Temple and Schur bounds for V₅ as a cubane with a dangling site

Sites 1, 2, 3 are V³⁺ (s = 1); sites 4, 5 are V⁴⁺ (s = 1/2). H = Σ J Sᵢ·Sⱼ over 7 bonds (model values, cm⁻¹):
J = 120 on 4–5
J = 80 on 1–4, 2–4, 3–4
J = 10 on 1–2, 1–3, 2–3
Bound E(S), the lowest energy of total spin S, and find the ground state's spin.

Bounds are rounded outwards (lower ones down, upper ones up), and the squared elements w and the terms of Schur's sum are rounded up. Errors and differences come from the printed numbers.

With S(…) summing spins, H is H₀ = 10 S₁·S₃ + 10 S(1,3)·S₂ + 80 S(1,2,3,5)·S₄ plus V = 40 S₄·S₅. If S(1,3), S(1,2,3) and S(1,2,3,5) have spins a, b and c, H₀ has Kambe's levels ε = 5 b(b+1) − 40 c(c+1) + 40 S(S+1) − 60. Also 40 S₄·S₅ ≥ −40×(1/2)×(1/2 + 1) = −30.

By Weyl, a sector's nth level is at least its nth ε − 30; ρ is this bound for n = 2. Its first Kambe state has ⟨H⟩ = η ≥ E, where each bond of V adds J × projection factors × the dot product of the groups it joins. V's squared elements w to other states follow from 6j symbols, and only nonzero ones are listed. Temple gives E ≥ η − Σw/(ρ − η) if η < ρ. The Schur complement gives E ≥ L if L < ρ and Σ w/(ε − 30 − L) ≤ η − L.

S = 3, 4 multiplets: (a, b, c) = (2, 3, 7/2) at ε = −150, (1, 2, 5/2) at 100, (2, 2, 5/2) at 100, (2, 3, 5/2) at 130.
  η = −150 + 40×(1/7)×(−9/4) = −1140/7, between −162.8572 and −162.8571, and ρ = 70.
  To (2, 3, 5/2) at 130: w = 40²×12/49 < 391.84
  Temple: E ≥ −162.8572 − 391.84/232.8571 ≥ −164.54.
  Schur: L = −164.34 works, as 391.84/264.34 ≤ 1.4824 ≤ 1.4828.

S = 2, 8 multiplets: (a, b, c) = (1, 2, 5/2) at ε = −140, (2, 2, 5/2) at −140, (2, 3, 5/2) at −110, (0, 1, 3/2) at 40, …
  η = −140 + 40×(1/5)×(−7/4) = −154. The lowest ε is degenerate, so Weyl's E ≥ −170 stands.

Diagonalization certifies −164.223 ≤ E(3) ≤ −164.222. Errors from that upper end, relative to η − E ≈ −162.8571 + 164.222 = 1.3649, with Schur and Ritz keeping the lowest Kambe states exactly:
  Weyl: ≥ −180 (1156%)
  Temple: ≥ −164.54 (23%)
  1 to 3 states: ≥ −164.34 (8.6%), ≤ −162.8571 (100%)

For other spins Weyl gives E(1) ≥ −150 from (0, 1, 3/2), E(0) ≥ −120 from (1, 0, 1/2), E(4) ≥ 140 from (2, 3, 7/2). That leaves S = 2 and 3 open. With every sector diagonalized, E(3) ≤ −164.222 and any other spin has E ≥ −155.831, so 3 is lowest, by at least 8.391 cm⁻¹.